Consistent marginals for a spin-½ chain with XIX, XZ and ZX terms

Each site n ∈ ℤ has a spin ½, with Pauli matrices Xₙ, Yₙ, Zₙ, and

H = Σₙ [−XₙXₙ₊₂ + XₙZₙ₊₁ + ZₙXₙ₊₁].

Bound the ground-state energy per site, e, by requiring a cluster's density matrix to look translation invariant.

Gaps and percentages come from the printed, rounded numbers, unless stated otherwise.

On sites 1…4, sharing each term equally among its copies gives

K = −(1/2) (X₁X₃ + X₂X₄) + (1/3) (X₁Z₂ + X₂Z₃ + X₃Z₄ + Z₁X₂ + Z₂X₃ + Z₃X₄),

whose translates add up to H. The lowest of the 16 levels of K is −2.0249. The lowest is a root of 9λ³ − 29λ + 16. So e ≥ −2.0249 (bounds are verified and rounded outwards). Averaged over translations, the true state has the same reduced density matrix (marginal) on sites 1, 2, 3 and on 2, 3, 4, and minimizing ⟨K⟩ under that condition raises the bound to −2. To see what matters, each row below requires one more operator to have the same mean on all its copies in the cluster. Each was picked for its gain and simplicity, from up to 13 tried at that step.

operator | copies' means in the previous optimal density matrix | e ≥ | part of the full gain so far
YₙYₙ₊₁ | 0.49, 0.19, 0.49 | −2 | 100%

The multipliers of these conditions add terms that cancel between translates. Rounded, they give the certificate

K′ = −0.5 X₁X₃ − 0.5 X₂X₄ + 0.25 X₁Z₂ + 0.5 X₂Z₃ + 0.25 X₃Z₄ + 0.25 Z₁X₂ + 0.5 Z₂X₃ + 0.25 Z₃X₄.

The multiplier of YₙYₙ₊₁ rounds to zero. The lowest of the 16 levels of K′ is −2. So e ≥ −2.

On sites 1…5, equal shares give −1.9271, and equal marginals on 1…4 and on 2…5 give −1.8686.

operator | copies' means in the previous optimal density matrix | e ≥ | part of the full gain so far | lost if only this row is dropped (from unrounded values)
XₙZₙ₊₁ | −0.84, −0.39, −0.77, −0.49 | −1.8894 | 64% | 9%
YₙYₙ₊₁ | 0.28, 0.32, 0.19, 0.40 | −1.8750 | 89% | 12%
ZₙXₙ₊₁Yₙ₊₂Yₙ₊₃ | −0.26, −0.35 | −1.8726 | 93% | 9%
ZₙZₙ₊₂ | 0.539, 0.521, 0.491 | −1.8695 | 98% | 5%

Rounded, the multipliers of these conditions give

K″ = −0.35 X₁X₃ − 0.3 X₂X₄ − 0.35 X₃X₅ + 0.3 X₁Z₂ + 0.45 X₂Z₃ + 0.05 X₃Z₄ + 0.2 X₄Z₅ + 0.25 Z₁X₂ + 0.25 Z₂X₃ + 0.25 Z₃X₄ + 0.25 Z₄X₅ + 0.2 Y₁Y₂ − 0.15 Y₃Y₄ − 0.05 Y₄Y₅ + 0.15 Z₁X₂Y₃Y₄ − 0.15 Z₂X₃Y₄Y₅ + 0.1 Z₁Z₃ + 0.05 Z₂Z₄ − 0.15 Z₃Z₅.

The lowest of the 32 levels of K″ is −1.87271. So e ≥ −1.8728. The last row's −1.8695 uses the multipliers before rounding, and the full −1.8686 uses all the conditions, in separate certificates.

Matrix-product states of bond dimension χ give e ≤ −1.750 (χ = 2), −1.769 (χ = 4) and −1.772 (χ = 8 to 32). The best product state found has −1.618, so the correlation energy is about 0.154. The table's three lower bounds impose no condition, equal means for the terms of H, and equal marginals. The gap from the third to −1.772 is given relative to the correlation energy.

cluster | states | no condition | terms of H | marginals | gap | time
1, 2, 3 | 8 | −2.171 | −2 | −2 | 148% | 0.4 s
1…4 | 16 | −2.0249 | −2 | −2 | 148% | 0.02 s
1…5 | 32 | −1.9271 | −1.871 | −1.8686 | 63% | 0.03 s
1…6 | 64 | −1.915 | −1.8686 | −1.8686 | 63% | 0.1 s
1…7 | 128 | −1.8721 | −1.828 | −1.826 | 35% | 2 s

Hence −1.826 ≤ e ≤ −1.772. The lower bound comes from the marginals on sites 1…7, by a separate certificate that is not printed. On sites 1…7, operators outside H close 4% of the gap left at −1.828.

uncertified mean | optimum on 4 spins | on 7 | trial state
XₙXₙ₊₂ | 0.667 | 0.609 | 0.591
XₙZₙ₊₁ | −0.667 | −0.609 | −0.591
ZₙXₙ₊₁ | −0.667 | −0.609 | −0.591
YₙYₙ₊₁ | 0.333 | 0.261 | 0.243

The optimum has entropy under 0.01 bits on sites 1…4 but 1.00 on 1, 2, 3, a drop that no translation-invariant state can have. On 1…7 the drop is 0.40 bits.

With coefficient g on O = ZₙXₙ₊₁, equal marginals within sites 1…6 and freshly optimized trial states with χ ≤ 16 give:

g | e ≥ | e ≤ | product state | gap | ⟨O⟩ at the optimum | in the trial state
0.25 | −1.420 | −1.353 | −1.300 | 126% | −0.561 | −0.505
0.5 | −1.565 | −1.485 | −1.401 | 95% | −0.591 | −0.549
1 | −1.8686 | −1.772 | −1.618 | 63% | −0.623 | −0.591
1.5 | −2.185 | −2.072 | −1.846 | 50% | −0.638 | −0.608
2 | −2.506 | −2.379 | −2.081 | 43% | −0.647 | −0.617